Two coupled potential curves

(a) A particle on the line with two internal states has H = −d²/dx² + [[V₁, C], [C, V₂]] (ħ²/2m = 1), with V₁ = x², V₂ = 9x² − x and C = x/2. Enclose its lowest energy E₀.
(b) As in (a), with C = 2x.

Bounds are rounded outwards (lower ones down, upper ones up). Gaps and percentages come from the rounded numbers as printed.

(a) Each channel obeys −d²/dx² ≥ W′ − W² with a W of its own. So with Uᵢ = Vᵢ + Wᵢ′ − Wᵢ², H ≥ E if U₁ > E and (U₁ − E)(U₂ − E) ≥ C² everywhere.

Take W₁ = W₂ = x, and E = 23/25. Then
  U₁ − E = 2/25
  U₂ − E = 8x² − x + 2/25
  (U₁ − E)(U₂ − E) − C² = 39x²/100 − 2x/25 + 4/625 = (1/4)(x − 4/25)² + 7x²/50
so E₀ ≥ 23/25 = 0.92.

Take W₁ = x and W₂ = 2x, and E = 15/16. Then
  U₁ − E = 1/16
  U₂ − E = 5x² − x + 17/16
  (U₁ − E)(U₂ − E) − C² = x²/16 − x/16 + 17/256 = (1/16)(x − 1/2)² + 13/256
so E₀ ≥ 15/16 > 0.937.

Upper bound. Put exp(−a(x − bᵢ)²/2) in channel i, with overlap exp(−a(b₁ − b₂)²/4). For a = 1, b₁ = 0 and b₂ = 1, the channels' energies are 1/2 + 1/2 = 1 and 1/2 + 9/2 + 8 = 13, and their coupling is e^(−1/4)/4. So E₀ ≤ 7 − √(6² + e^(−1/2)/16) < 0.997.

So 0.937 ≤ E₀ ≤ 0.997, a gap of 5.8% of the height above the lower adiabatic curve's minimum (1.04). Numerically (uncertified) E₀ ≈ 0.9878. On the same scale the lower bounds 0.920 and 0.937 miss it by 6.5% and 4.9%, and the upper by 0.88%.

(b) Take W₁ = W₂ = x, and E = 2/5. Then
  U₁ − E = 3/5
  U₂ − E = 8x² − x + 3/5
  (U₁ − E)(U₂ − E) − C² = 4x²/5 − 3x/5 + 9/25 = (4/5)(x − 3/8)² + 99/400
so E₀ ≥ 2/5 = 0.4.

For a = 1, b₁ = 0 and b₂ = 1, the channels' energies are 1/2 + 1/2 = 1 and 1/2 + 9/2 + 8 = 13, and their coupling is e^(−1/4). So E₀ ≤ 7 − √(6² + e^(−1/2)) < 0.95.

So 0.40 ≤ E₀ ≤ 0.95, a gap of 48% of the height above the lower adiabatic curve's minimum (1.14). Numerically (uncertified) E₀ ≈ 0.802. On the same scale the lower bound misses it by 35%, and the upper by 13%.